Borromean windows of AABC and its parts, in two-Yukawa wells

Particles move in the three-dimensional continuum at zero total momentum, with H = Σkᵢpᵢ² + gΣxᵢⱼ v(rᵢⱼ), p = −i∇ and v(r) = 2.5 exp(−2r)/r − exp(−r)/r. Here k = ħ²/2m is 1 for A, 1/5 for B and 1/2 for C, and x is 1.7 for AA, 1 for AB, 1.1 for AC and 0.58 for BC. Like particles are bosons. For AAB, AAC, ABC and AABC, numbered as written, bound the critical g above which H has negative spectrum. Which can be bound while none of their parts is?

Bounds are rounded outwards (lower ones down, upper ones up), which can only narrow a proved window. The table's ratios come from the printed bounds, and are also rounded outwards.

Counting nodes at zero energy shows that p² + gv first binds at g₀ ∈ [7.5426, 7.5427]. So a pair binds at g₀(kᵢ + kⱼ)/x, which is in [8.873, 8.874] for AA, [9.051, 9.052] for AB, [10.285, 10.286] for AC and [9.103, 9.104] for BC.
If the kinetic energy T is at least Σaᵢⱼpᵢⱼ², with each pᵢⱼ conjugate to rᵢⱼ, then H ≥ 0 for g ≤ g₀ min(a/x). The naive shares (kᵢ + kⱼ)/(number of bodies − 1) drop each pair's overall motion, and Hall and Post's (kᵢ + kⱼ)(mᵢ + mⱼ)/Σm do not. Better still, take a simplex with squared edges Dᵢⱼ, put (Dⱼₗ − Dᵢₗ)/2Dᵢⱼ of each spectator's pₗ into pᵢⱼ, match T whenever pᵢ = −pⱼ and the rest vanish, and tune D until a is nearly proportional to x. Shares and their equations are exact rationals, used unrounded, and decimals of a/x are rounded down. In the other direction, a trial state has negative energy above g = ⟨T⟩/⟨−Σxv⟩.

AAB. For AA and AB, the naive a/x = (10/17, 3/5) gives 4.436, and Hall and Post's (0.3361, 36/35) gives only 2.535. Edges D₁₂ = 25 and D₁₃ = 19 give p₁₂ = (p₁ − p₂)/2 and p₁₃ = (p₁ − p₃)/2 − (3/19)p₂. Matching needs
a₁₂ + 0.8657 a₁₃ ≈ 2
(1/4) a₁₂ + 1.1170 a₁₃ ≈ 1.2
so T ≈ 1.327 p₁₂² + 0.7772 (p₁₃² + p₂₃²). Now a/x ≥ (0.7806, 0.7772), and nothing binds up to 5.862.

AAC. For AA and AC, the naive a/x = (10/17, 15/22) gives 4.436, and Hall and Post's (10/17, 45/44) gives 4.436. Edges D₁₂ = 26 and D₁₃ = 24 give p₁₂ = (p₁ − p₂)/2 and p₁₃ = (p₁ − p₃)/2 − (1/24)p₂. Matching needs
a₁₂ + (169/288) a₁₃ = 2
(1/4) a₁₂ + (697/576) a₁₃ = 3/2
so T = (1774/1225) p₁₂² + (1152/1225) (p₁₃² + p₂₃²). Now a/x ≥ (0.8518, 0.8549), and nothing binds up to 6.424.

ABC. For AB, AC and BC, the naive a/x = (3/5, 15/22, 0.6034) gives 4.525, and Hall and Post's (9/10, 0.5113, 1.056) gives only 3.856. Edges D₁₂ = 56, D₁₃ = 67 and D₂₃ = 44 give p₁₂ = (p₁ − p₂)/2 − (23/112)p₃, p₁₃ = (p₁ − p₃)/2 − (6/67)p₂ and p₂₃ = (p₂ − p₃)/2 + (1/8)p₁. Matching needs
a₁₂ + 0.3476 a₁₃ + (9/64) a₂₃ ≈ 1.2
0.4975 a₁₂ + a₁₃ + (25/64) a₂₃ ≈ 1.5
0.0868 a₁₂ + 0.1685 a₁₃ + a₂₃ ≈ 0.7
so T ≈ 0.8177 p₁₂² + 0.9071 p₁₃² + 0.4762 p₂₃². Now a/x ≥ (0.8177, 0.8246, 0.8210), and nothing binds up to 6.167.

AABC. For AA, AB, AC and BC, the naive a/x = (0.3921, 2/5, 5/11, 0.4022) gives 2.957, and Hall and Post's (0.2614, 4/5, 5/11, 0.9386) gives only 1.971. Edges D₁₂ = 50, D₁₃ = 37, D₁₄ = 45 and D₃₄ = 30 give p₁₂ = (p₁ − p₂)/2, p₁₃ = (p₁ − p₃)/2 − (13/74)p₂ − (15/74)p₄, p₁₄ = (p₁ − p₄)/2 − (1/18)p₂ − (7/90)p₃ and p₃₄ = (p₃ − p₄)/2 + (2/15)(p₁ + p₂). Matching needs
a₁₂ + 0.9131 a₁₃ + (50/81) a₁₄ ≈ 2
(1/4) a₁₂ + 1.1052 a₁₃ + 0.3343 a₁₄ + 0.1344 a₃₄ ≈ 1.2
(1/4) a₁₂ + 0.4945 a₁₃ + (97/81) a₁₄ + 0.4011 a₃₄ ≈ 1.5
0.1768 a₁₃ + 0.3565 a₁₄ + a₃₄ ≈ 0.7
so T ≈ 1.034 p₁₂² + 0.6069 (p₁₃² + p₂₃²) + 0.6673 (p₁₄² + p₂₄²) + 0.3548 p₃₄². Now a/x ≥ (0.6082, 0.6068, 0.6066, 0.6117), and nothing binds up to 4.575.

Sums of correlated Gaussians (their number and time in brackets) give upper bounds. The last column is the critical g relative to the g at which one of the cluster's pairs first binds, so it is at most 1.
cluster | critical g ≥ | ≤, small basis | ≤, large basis | ratio
AAB | 5.862 | 7.354 (8, 0.1 s) | 7.192 (32, 1.3 s) | [0.660, 0.811]
AAC | 6.424 | 8.048 (8, 0.2 s) | 7.842 (32, 1.2 s) | [0.723, 0.884]
ABC | 6.167 | 7.977 (8, 0.09 s) | 7.591 (32, 0.6 s) | [0.681, 0.839]
AABC | 4.575 | 6.279 (10, 0.3 s) | 6.091 (48, 6.1 s) | [0.515, 0.687]
AAB is bound with no bound part for 7.192 < g ≤ 8.873. AAC is bound with no bound part for 7.842 < g ≤ 8.873. ABC is bound with no bound part for 7.591 < g ≤ 9.051. AABC has negative spectrum before any pair does, but AAB is only excluded up to 5.862, so which of them binds first is undecided.